A two-electron quantum dot, between two solvable couplings

Two electrons in ℝ² have H = ½(p₁² + p₂² + r₁² + r₂²) + V in oscillator units, with V = 9/r at distance r. In effective atomic units that is ω = 1/81. E is the lowest level with relative angular momentum 4 (a singlet) and an unexcited centre of mass.

Bounds are rounded outwards (lower ones down, upper ones up), and λ's fraction of the way between the solvable couplings is rounded down. Relative errors come from the printed numbers.

Write the state as f(r) times the free r⁴ exp(−r²/4). On f, H = 6 + K + V, and means ⟨…⟩ have the weight r⁹ exp(−r²/2). Here Krᵏ = k rᵏ − k(k + 8) rᵏ⁻². With V = λ/r and ε = E − 6, f = Σcₖrᵏ needs k(k + 8)cₖ = λcₖ₋₁ + (k − 2 − ε)cₖ₋₂, with c₀ = 1.

To end at degree 2 the series needs ε = 2, and then c₁ = (1/9)λ, c₂ = −1/10 + (1/180)λ² and c₃ = −(19/2970)λ + (1/5940)λ³. The largest zero of c₃, λ² = 38, λ ≈ 6.16441, gives the nodeless ground state f ≈ 1 + 0.6849r + 0.1111r².

To end at degree 3 the series needs ε = 3, and then c₁ = (1/9)λ, c₂ = −3/20 + (1/180)λ², c₃ = −(67/5940)λ + (1/5940)λ³ and c₄ = 1/320 − (5/14256)λ² + (1/285120)λ⁴. The largest zero of c₄, λ² = 50 + √1609, λ ≈ 9.49275, gives likewise f ≈ 1 + 1.055r + 0.3506r² + 0.03694r³.

ε(λ) is concave, being a minimum of linear functions, and λ = 9 lies at least 0.85195 of the way from 6.16441 to 9.49275, so ε ≥ 2 + 0.85195 ≥ 2.8519. The two exact states, used as trial states, give the tangents 2 + 2.83559 × 0.30802 ≤ 2.87342 and 3 − 0.49275 × 0.29327 ≤ 2.85550, whose slopes are their means of 1/r. The chord can be rescaled. Give the first problem 0.15 of the relative kinetic energy and 0.142 of the trap, and the second the rest. They use 6.16441(0.15³ × 0.142)^¼ + 9.49275(0.85³ × 0.858)^¼ ≈ 8.9998 of λ, so ε ≥ 7√(0.15 × 0.142) + 8√(0.85 × 0.858) − 5 ≥ 2.8535.

At λ = 9 itself, take ε = 2.833, the best from a scan, and stop at degree 3, working with exact coefficients and rounding only for display:
f ≈ 1 + r + 0.30835r² + 0.02855r³
(K + V − 2.833)f ≈ 9.445×10⁻⁵r² + 0.004768r³.
Both are positive, so Barta gives ε ≥ 2.833.
With 3.483 and degree 2:
f ≈ 1 + r + 0.27585r²
(K + V − 3.483)f ≈ −0.0003500r − 0.4091r².
Their signs differ everywhere, so the mean energy is lower and ε ≤ 3.483.

⟨Krᵏ⟩ = 0 and ⟨r⟩ = μ = (315/128)√(π/2) ≈ 3.084328 give ⟨r²⟩ = 10, ⟨r³⟩ = 11μ, ⟨r⁴⟩ = 120, ⟨r⁵⟩ = 143μ and ⟨r⁶⟩ = 1680. So Barta's unrounded f has ⟨f²⟩ ≈ 73.593, mean 2.833 + 0.0220111 and variance 3.99×10⁻⁵. The series ends at degree 4 with one change of sign at λ ≈ 6.437, where the second level is therefore at least 4, and it rises with λ, so Temple subtracts 3.99×10⁻⁵/(4 − 2.8550111).

Against the estimate ε ≈ 2.85499017 from 14 powers:
method | ε | relative error
chord | ≥ 2.8519 | 0.11%
rescaled chord | ≥ 2.8535 | 0.052%
series of degree 3 | ≥ 2.833 | 0.77%
Temple | ≥ 2.854976 | 0.00050%
better tangent | ≤ 2.85550 | 0.018%
series of degree 2 | ≤ 3.483 | 22%
mean of Barta's f | ≤ 2.855012 | 0.00076%
Hence 8.854976 ≤ E ≤ 8.855012.